A two-dimensional donor in a magnetic field B = 20

With a fixed charge and no spin, H = ½(p + A)² − 1/r, with A = (−10y, 10x), in effective atomic units. Enclose E, the lowest level with L_z = m = −2, in the 2D continuum.

Bounds, including intermediate ones, are rounded outwards (lower ones down, upper ones up), and each ε up to which W ≥ 0 is proved is rounded down. Gaps and percentages come from the printed numbers.

In this sector H = H₀ − 1/r with H₀ = ½p² + 50r² − 20. Its transverse frequency is 10. Its spectrum in the sector starts at E₀ = 3·10 − 20 = 10.

Dropping the diamagnetic term leaves the Coulomb level n = 5/2, so E ≥ −2/25 − 20. By the diamagnetic inequality, 0.22(p + A)² − 1/r ≥ −2/0.44. The rest of H is at least 5.599, so E ≥ 1.053. The tangent 50r² ≥ 19.691 − 1.93875/r² turns |m| = 2 into 0.35 and n into 0.85, so E ≥ −1.002. Giving 0.0355p² to the attraction puts its level n = 5/2 at −0.08/0.071. Then H₀ − 0.0355p² starts at 30·√0.929 − 20 ≥ 8.915. Together, E ≥ 7.788. From above, the trial function r² e^(−λr) with n = 5/2 has ⟨H⟩ = 0.5λ² − 0.4λ − 20 + 525/λ², and λ = 5.8 gives E ≤ 10.107.

To prove E ≥ ε, show that H − ε has no negative eigenvalue. For a share t of the kinetic energy, write H − ε = [t(p² + λ²)/2 − 1/r] + W. The bracket is diagonal in the Sturmians, which are Coulomb functions with the common exponent λ and ⟨1/r⟩ = 1. Its entries are tλn − 1, with n = radial nodes + |m| + ½, so only the first few are negative. If W ≥ 0, then W ≥ WP(PWP)⁻¹PW for any projector P (Aronszajn), and with P on a few Sturmians that leaves a finite matrix. For one function φ, with w = ⟨s, Wφ⟩ on each Sturmian s, the determinant changes sign, so that one negative eigenvalue is lifted, if ⟨φ, Wφ⟩ + Σw²/(tλn − 1) < 0. Sturmians left out of a table have w = 0.

Take t = 0.05375, λ = 7 and ε = 7.865. Then H₀ − 0.026875p² starts at 30·√0.94625 − 20 ≥ 9.1826. That is at least ε + tλ²/2 = 9.181875, so W ≥ 0. For the single Sturmian φ with n = 5/2,
  Wφ = [16.559375/r − 52.365 + 50r²]φ.
The table has each operator's element between s and φ at λ = 1. By scaling, w is their sum with the weights −52.365/7 ≈ −7.4807 and 50/7³ ≈ 0.14577, plus 16.559375 for s = φ.
s (n) | overlap | r² | w | tλn − 1 | w²/(tλn − 1)
5/2 | 5/2 | 105/4 | 1.684 | −0.059375 | −47.76
7/2 | −√5/2 | −63√5/4 | 3.230 | 0.316875 | 32.92
9/2 | 0 | 21√15/4 | 2.964 | 0.693125 | 12.67
11/2 | 0 | −3√35/4 | −0.6468 | 1.069375 | 0.3912
The last column and ⟨φ, Wφ⟩ = 1.684 add up to −0.095 < 0. That lifts the bracket's only negative entry, so E ≥ 7.865.

Now P takes all Sturmians with n ≤ N. The upper bound is Rayleigh–Ritz's in the same shells, with its own λ, and both are checked in interval arithmetic.
N | functions | λ | t | lower | upper | gap/binding | seconds, given λ
5/2 | 1 | 7 | 0.05375 | 7.86 | 10.2 | 1.1 | 0.01
7/2 | 2 | 9 | 0.0383 | 7.868 | 8.40 | 0.25 | 0.01
9/2 | 3 | 7 | 0.05353 | 7.874 | 8.03 | 0.073 | 0.01
13/2 | 5 | 11 | 0.02811 | 7.87468 | 7.8847 | 0.0047 | 0.01
17/2 | 7 | 11 | 0.0281 | 7.87514 | 7.8772 | 9.7e-4 | 0.01
23/2 | 10 | 15 | 0.01666 | 7.87480 | 7.875420 | 2.9e-4 | 0.02
31/2 | 14 | 12 | 0.02439 | 7.8753959 | 7.8753981 | 1.0e-6 | 0.02
λ and t are only roughly tuned in each row, so a row can do worse than an earlier bound. The binding energy obeys 2.1246019 ≤ E₀ − E ≤ 2.1246041, and relative gaps use its lower end. The earlier lower bounds fall short of the best upper one by 1320% (free atom), 321% (diamagnetic inequality), 418% (tangent), 4.1% (shared kinetic energy) and 0.49% (one-function projection). For a host like InP (mass 0.08, permittivity 12.5) the energy unit is 13.9 meV, so this level lies about 29.5 meV below E₀ at 193 T.

At N = 23/2 and λ = 15, a small t leaves more Sturmians with tλn < 1, and a large t makes W ≥ 0 fail sooner:
t | 1/(tλ) | W ≥ 0 is proved up to ε = | lower
0.002 | 33.3 | 9.744 | none found
0.004 | 16.7 | 9.489 | none found
0.009 | 7.41 | 8.852 | 7.8698
0.01666 | 4.00 | 7.8748 | 7.87480
0.033 | 2.02 | 5.788 | 5.78

The best Ritz function's moments (uncertified), with the first trial's in brackets, are ⟨1/r⟩ ≈ 2.15 (2.32) and ⟨r²⟩ ≈ 0.289 (0.312).

Other levels, bounded the same way:
sector | level | lower | upper | level − E ≥ | ≤
m = 0 | 1 | 3.5928 | 3.5929 | −4.2826 | −4.2824
m = −1 | 1 | 7.1292 | 7.1295 | −0.7462 | −0.7458
m = −3 | 1 | 8.2372 | 8.2373 | 0.3618 | 0.3620

The sector's lowest level of H + gr² is concave in g, and its slope is the mean ⟨r²⟩. So the chords between lower bounds at ±g and E ≤ 7.8753981 enclose that mean.
g | lower at g | lower at −g | mean ≥ | ≤
20 | 13.1874475 | 1.3652274 | 0.265 | 0.326
2 | 8.4488056 | 7.2906105 | 0.2867 | 0.2924
0.1 | 7.9043310 | 7.8464324 | 0.28932 | 0.28966
The magnetic moment is −dE/dB = 1 − 5⟨r²⟩, so it lies between −0.4483 and −0.4466.